Kerr modes with pair creation on an infinite chain with third-neighbour bonds

The a are boson annihilation operators, with no limit on the numbers n = a†a. H is the sum of h over all shifts of the site numbers. Enclose the ground-state energy per site, e₀, for
  (a) h = −4a₁†a₁ + a₁†²a₁² − (4a₁a₂ + 3a₁a₄ + h.c.)
  (b) h = −4a₁†a₁ + a₁†²a₁² − (6a₁a₂ + 6a₁a₄ + h.c.)
  (c) h = a₁†²a₁² − (a₁a₂ + a₁a₄ + 8a₁² + h.c.)
  (d) h = 2a₁†a₁ + 3a₁†²a₁² − (a₁a₂ + 2a₁a₄ + 6a₁² + h.c.)

(a) With |A|² = A†A, put each term that changes the n's into a square:
  4|a₁ − a₂†|² = 4 + 4a₁†a₁ + 4a₂†a₂ − (4a₁a₂ + h.c.)
  3|a₁ − a₄†|² = 3 + 3a₁†a₁ + 3a₄†a₄ − (3a₁a₄ + h.c.)
Since a†²a² = n(n − 1), what is left, up to shifts, is −7 and a function of each whole number n:
  n₁(n₁ − 1) − 18n₁ ≥ −90, at n₁ = 9
The squares are nonnegative, so adding all this gives e₀ ≥ −97.

For an upper bound, take coherent states with α = (3) in every cell, which replace each a and a† by its α. Then ⟨h⟩ = −4·9 + 81 − 8·9 − 6·9 = −81.

Hence −97 ≤ e₀ ≤ −81, a gap of 20% of the trial energy's depth below the vacuum (at 0).

(b) Take
  6|a₁ − a₂†|² = 6 + 6a₁†a₁ + 6a₂†a₂ − (6a₁a₂ + h.c.)
  6|a₁ − a₄†|² = 6 + 6a₁†a₁ + 6a₄†a₄ − (6a₁a₄ + h.c.)
What is left, up to shifts, is −12 and
  n₁(n₁ − 1) − 28n₁ ≥ −210, at n₁ = 14
So e₀ ≥ −222.

For an upper bound, take coherent states with α = (3.8) in every cell. Then ⟨h⟩ = −4·14.44 + 208.5136 − 12·14.44 − 12·14.44 = −195.8064.

Hence −222 ≤ e₀ ≤ −195.8064, a gap of 13% of the trial energy's depth below the vacuum (at 0).

(c) Take
  |a₁ − a₂†|² = 1 + a₁†a₁ + a₂†a₂ − (a₁a₂ + h.c.)
  |a₁ − a₄†|² = 1 + a₁†a₁ + a₄†a₄ − (a₁a₄ + h.c.)
  (4/5)|−10 + a₁²|² = 80 + (4/5)a₁†²a₁² − (8a₁² + h.c.)
What is left, up to shifts, is −82 and
  (1/5)n₁(n₁ − 1) − 4n₁ ≥ −22, at n₁ = 10
So e₀ ≥ −104.

For an upper bound, take coherent states with α = (3) in every cell. Then ⟨h⟩ = 81 − 2·9 − 2·9 − 16·9 = −99.

Hence −104 ≤ e₀ ≤ −99, a gap of 5.1% of the trial energy's depth below the vacuum (at 0).

(d) Take
  |a₁ − a₂†|² = 1 + a₁†a₁ + a₂†a₂ − (a₁a₂ + h.c.)
  (1/10)|5a₁ − 4a₄†|² = 8/5 + (5/2)a₁†a₁ + (8/5)a₄†a₄ − (2a₁a₄ + h.c.)
  (1/4)|−8 + 3a₁²|² = 16 + (9/4)a₁†²a₁² − (6a₁² + h.c.)
What is left, up to shifts, is −93/5 and
  (3/4)n₁(n₁ − 1) − (41/10)n₁ ≥ −39/5, at n₁ = 3
So e₀ ≥ −132/5 = −26.4.

For an upper bound, take coherent states with α = (1.6) in every cell. Then ⟨h⟩ = 2·2.56 + 3·6.5536 − 2·2.56 − 4·2.56 − 12·2.56 = −21.2992.

Hence −26.4 ≤ e₀ ≤ −21.2992, a gap of 24% of the trial energy's depth below the vacuum (at 0).